The saturation field of the Hubbard model on the three-leg ladder

Spin-½ electrons move on an infinite one-dimensional lattice with sites A, B and C in each cell. Each cell's bonds, with the far end's cell offset in brackets, are of three types:
  α (legs): A–A(1), C–C(1), with t = 1
  β (legs): B–B(1), with t = 1
  γ (rungs): A–B, B–C, with t = 0.5
Coordination numbers are 3 for A and C, and 4 for B.

  H = −Σ_bonds t T_ij + Σ_sites U d_i,

with T_ij = Σ_σ (c†_iσ c_jσ + h.c.), n_i = n_i↑ + n_i↓ and d_i = n_i↑ n_i↓. Here U = 6. There is n = 1 electron per site. A field adds −ω times the total Sᶻ. What is the least ω = ω_c at which the state with all spins up is a ground state?

Bounds are rounded outwards (lower ones down, upper ones up), and Lanczos's values of Δ up. Percentages come from the printed bounds.

A lower bound on ω_c. The polarized state cannot hop, and is an eigenstate of H with energy 0 per site. If one flipped spin changes H by Δ, a dilute gas of them wins for ω < −Δ. Apply −S⁻_A + 2 S⁻_B − S⁻_C, summed over the cells R with phase exp(ikR) at k = π. Lanczos's recursion from this state has the diagonal elements 0, 6, 6, 6, 6 and squared couplings 9.5, 8.5, 2912/323, ≈6.8966. Numbers marked ≈ are rounded from exact fractions, which the later steps use. Two vectors give Δ = 3 − √(9 + 9.5) ≤ −1.3011, and further ones −1.4938, −1.5340 and −1.5408.
A larger basis has every configuration, up to translation, that H reaches in a few steps from a flip within one site. With 155 of them, the lowest Δ is about −0.243 at k = 0, −0.339 at π/6, −0.593 at π/3, −0.924 at π/2, −1.240 at 2π/3, −1.463 at 5π/6 and −1.542 at π. At k = π the proved bounds are:
steps | configurations | ω_c is at least
1 | 13 | 1.3011
2 | 29 | 1.4996
3 | 47 | 1.5348
4 | 65 | 1.5410
6 | 101 | 1.5422
9 | 155 | 1.5423
Going on to 209 configurations adds nothing at this precision.
The flip can also fall apart. A hole at k = π changes H by at most −2.7071, and a distant down electron at k = 0 by at most 3.2929, which together prove nothing.

An upper bound. Spread the terms of one cell of H − ωSᶻ − μ Σ n_i over equivalent places in a cluster operator h, or in several (I, II, …). The whole is then a positive sum of symmetric copies of these, so if all spins up is lowest in each, it is an exact ground state. The table has the least ω for which this was proved, with each type of term's total shared equally and with the shares optimized. In equal sharing, each of several clusters counts once for every symmetric copy that it has per cell. The equivalent sites are A ~ C. Sites are named by position, so B1 is site B of cell 1.
row | sites | bonds | equal weights | optimized | excess over 1.5423 | seconds
(a) | B0 B1; A0 A1; A0 B0 | 1β; 1α; 1γ | 5.545 | 3.138 | 103% | 0.1
(b) | A0 B0 A1; B0 B1 B2 | 1α 1γ; 2β | 6.772 | 2.486 | 61% | 0.1
(c) | A0 B0 A1; A0 B0 B1 | 1α 1γ; 1β 1γ | 3.908 | 2.544 | 65% | 0.3
(d) | A0 B0 A1 B1 | 1α 1β 2γ | 2.424 | 2.424 | 57% | <0.1
(e) | A0 B0 A1 B1 A2 | 2α 1β 2γ | 2.499 | 2.314 | 50% | 0.4
(f) | A0 B0 A1 B1 A2 B2 | 2α 2β 3γ | 2.297 | 1.915 | 24% | 0.8
(g) | A0 A1 B1 A2 B2 A3 | 3α 1β 2γ | 2.613 | 2.288 | 48% | 0.6
(h) | A0 B0 A1 B1 A2 B2 A3 | 3α 2β 3γ | 2.354 | 1.865 | 21% | 4
(i) | A0 B0 A1 B1 C1 A2 B2 | 2α 2β 4γ | 3.137 | 1.872 | 21% | 3

Row (a), with sites numbered from 1 as listed, has bonds β 12 in I, α 12 in II and γ 12 in III. At ω = 3.14 and μ = 1.748, take
  h on I = −T_12 + 5.558(d_1 + d_2)/2 − 1.784(n_1 + n_2)/2 − 2.093(Sᶻ_1 + Sᶻ_2)/2.
  h on II = −2 T_12 + 7.73(d_1 + d_2)/2 − 1.618(n_1 + n_2)/2 − 5.023(Sᶻ_1 + Sᶻ_2)/2.
  h on III = −T_12 + 4.27 d_1 + 0.442 d_2 − 1.878 n_1 + 0.036 n_2 − 1.257 Sᶻ_1 − 1.047 Sᶻ_2.
All spins up has −2.8305, −4.1295 and −2.994. With Sᶻ lower by ½, 1, 3/2, … the lowest levels exceed that by about 0.42, 0.0007, 1.46, 2.09 on I; 0.06, 0.002, 2.58, 5.02 on II; 0.08, 0.002, 1.30, 2.30 on III. So ω_c ≤ 3.14. The table's 3.138 has a separate certificate, not shown, with less rounded coefficients.

Row (b) has bonds α 13, γ 12 in I and β 12 23 in II. At ω = 2.49 and μ = 2.623, take
  h on I = −2 T_13 − T_12 + 9.186 d_1 + 2.814 d_3 + 0.828 d_2 − 4.216 n_1 − 1.03 n_3 − 0.037 n_2 − 2.898 Sᶻ_1 − 2.082 Sᶻ_3 − 0.831 Sᶻ_2.
  h on II = −(T_12 + T_23)/2 + 1.172(d_1 + d_3)/2 + 4 d_2 − 0.586(n_1 + n_3)/2 − 2 n_2 − 0.83(Sᶻ_1 + Sᶻ_3)/2 − 0.829 Sᶻ_2.
All spins up has −8.1885 and −3.4155. The levels exceed that by about 0.16, 0.004, 0.51, 0.99, 4.48, 5.81 on I; 0.27, 0.0008, 0.37, 0.35, 1.46, 1.66 on II. So ω_c ≤ 2.49. The table's 2.486 has a separate certificate.

Row (e) has bonds α 13 35, β 24, γ 12 34. At ω = 2.32 and μ = 3, take
  h = −1.206 T_13 − 0.794 T_35 − T_24 − 0.278 T_12 − 0.722 T_34 + 3.243 d_1 + 9.153 d_3 − 0.396 d_5 + 2.335 d_2 + 3.665 d_4 − 1.622 n_1 − 4.576 n_3 + 0.198 n_5 − 1.168 n_2 − 1.832 n_4 − 1.351 Sᶻ_1 − 2.631 Sᶻ_3 − 0.658 Sᶻ_5 − 1.096 Sᶻ_2 − 1.224 Sᶻ_4.
All spins up has −12.48. The levels exceed that by about 0.002, 0.003, 0.03, 0.36, 0.92, 1.33, 2.95, 3.40, 6.19, 6.96. So ω_c ≤ 2.32. The table's 2.314 has a separate certificate.

Row (f) has bonds α 13 35, β 24 46, γ 12 34 56. At ω = 1.92 and μ = 3, take
  h = −2(T_13 + T_35)/2 − (T_24 + T_46)/2 − 0.164(T_12 + T_56)/2 − 0.836 T_34 + 2.95(d_1 + d_5)/2 + 9.05 d_3 + 1.27(d_2 + d_6)/2 + 4.73 d_4 − 1.475(n_1 + n_5)/2 − 4.525 n_3 − 0.635(n_2 + n_6)/2 − 2.365 n_4 − 1.665(Sᶻ_1 + Sᶻ_5)/2 − 2.175 Sᶻ_3 − 0.829(Sᶻ_2 + Sᶻ_6)/2 − 1.091 Sᶻ_4.
All spins up has −11.88. The levels exceed that by about 0.28, 0.002, 0.39, 0.27, 0.67, 0.61, 1.30, 1.28, 2.46, 2.61, 5.37, 5.76. So ω_c ≤ 1.92. The table's 1.915 has a separate certificate.

Row (h) is best, and equal weights reach only 2.297. Result: 1.5423 ≤ ω_c ≤ 1.865. So no larger complex can lie more than 0.3227 per flip below the best of the trial states. The upper bound comes from row (h), by a separate certificate that is not shown.